Closed-form bounds for an acyclic C₁₃H₁₅ non-Kekulé triradical in the Hubbard model

The molecule is C₁₃H₁₅, with the SMILES [CH2]C(=C)C(=C)C=CC(C=C)=C([CH2])[CH2]. Its 13 carbons, numbered in that order, have one π orbital each, and the 12 bonds are 1–2–3, 4–5, 6–7–8–9–10, 11–12, 2–4, 4–6, 8–11 and 11–13. The Hamiltonian is H = −t Σ hᵢⱼ + U Σ nᵢ↑nᵢ↓, where hᵢⱼ = Σσ (c†ᵢσ cⱼσ + h.c.) hops along a bond. Here t = 1 and U = 3, so energies are in units of t.

We bracket E₀, the lowest energy of this finite lattice model with 13 π electrons, from the bond graph and its spectrum. Working figures are rounded, while bounds come from interval arithmetic.

Bounds are rounded outwards (lower ones down, upper ones up), and working figures to the nearest. Gaps and percentages come from the printed bounds.

The graph is bipartite, with the seven atoms 2, 5, 6, 8, 10, 12 and 13 on one sublattice and six on the other, so by Lieb's theorem the ground state has spin 1/2. Its adjacency matrix A has three zero eigenvalues, and the others are ±x, where y = x² solves y⁵ − 12y⁴ + 51y³ − 93y² + 72y − 18 = 0. So x = 2.1753, 1.9696, 1.2856, 1.1260 and 0.6840. Dropping the repulsion gives E₀ ≥ −2Σx ≥ −14.482.

At half filling the repulsion equals 1.5Σ(nᵢ − 1)². Shared equally among each atom's bonds, it leaves 12 dimers, whose lowest states are singlets at w/2 − √(w²/4 + 4), with w the mean of 3/degree over the two ends.

degrees | bonds | w | energy ≥
1 and 2 | 1 | 9/4 | −1.1697
1 and 3 | 5 | 2 | −1.2361
2 and 2 | 1 | 3/2 | −1.3861
2 and 3 | 3 | 5/4 | −1.4704
3 and 3 | 2 | 1 | −1.5616

These add up to −16.2707, worse than dropping the repulsion. Give each atom all of its repulsion and half of each hop. Its d neighbours act as one orbital with hopping √d/2, so that star's lowest energy is 0.75 − √(0.5625 + d). With six of degree 1, three of degree 2 and four of degree 3, E₀ ≥ −6×0.5000 − 3×0.8508 − 4×1.1375 = −10.1024.

Langer and Mattis's bound splits H − 9.75 by spin, into two copies of Tσ + 0.75Σsᵢ(nᵢσ − ½), where Tσ is one spin's hopping and sᵢ = 2nᵢ,−σ − 1 = ±1 is conserved. With s the diagonal matrix of those signs, each is at least −½tr√(A² + 0.5625 − 0.75(As + sA)). Changing sign on one sublattice reverses only the last term, so by concavity it can be dropped:
E₀ ≥ 9.75 − tr√(A² + 0.5625) ≈ 9.75 − 2(2.3010 + 2.1076 + 1.4884 + 1.3529 + 1.0151) − 3×0.75 = −9.0300, and the certified bound is E₀ ≥ −9.030.

For upper bounds, let the two spins fill the negative levels of −A with opposite staggered potentials ±Δ. At Δ = 1.1, with ω = √(x² + Δ²), each eigenvalue ±x contributes −x²/ω to the hopping energy and Δ/ω to the total staggered moment.

x | eigenvalues | ω | x²/ω | Δ/ω
2.1753 | 2 | 2.4376 | 1.9412 | 0.4513
1.9696 | 2 | 2.2560 | 1.7196 | 0.4876
1.2856 | 2 | 1.6920 | 0.9768 | 0.6501
1.1260 | 2 | 1.5741 | 0.8055 | 0.6988
0.6840 | 2 | 1.2953 | 0.3612 | 0.8492
0.0000 | 3 | 1.1000 | 0.0000 | 1.0000

The hopping energy is −11.6086, and the moment per atom is m = 0.71338. Each atom's double occupancy is (1 − mᵢ²)/4, and uneven moments only lower the total, so this spin-density wave's repulsion is at most 9.75(1 − m²) ≈ 4.7881, and E₀ ≤ −6.820. A self-consistent unrestricted determinant reaches −6.954, with |n↑ − n↓| = 0.82 (1, 3, 12, 13), 0.80 (5), 0.77 (10), 0.64 (6), 0.63 (7), 0.62 (9), 0.54 (8), 0.53 (4), 0.52 (2) and 0.51 (11) on the atoms in brackets.

A product of singlets puts the two-electron ground state on 2–3, 4–6, 7–8, 9–10 and 11–13 (1.5 − √6.25 = −1.0000 each), and leaves one electron on each of atoms 1, 5 and 12. The other seven bonds average to zero, so E₀ ≤ −5.000.

With the unrestricted determinant, −9.030 ≤ E₀ ≤ −6.954, a gap of 30% of that state's binding energy from separate atoms. Redoing the closed-form constructions at other U gives:

U | E₀ ≥ | ≤ spin-density wave | ≤ product of singlets | gap to the best of these
0.5 | −13.295 | −12.957 | −8.827 | 2.6%
1 | −12.233 | −11.480 | −7.807 | 6.6%
2 | −10.446 | −8.821 | −6.180 | 18%
4 | −7.899 | −5.454 | −4.142 | 45%
8 | −5.098 | −2.924 | −2.360 | 74%
16 | −2.854 | −1.490 | −1.231 | 92%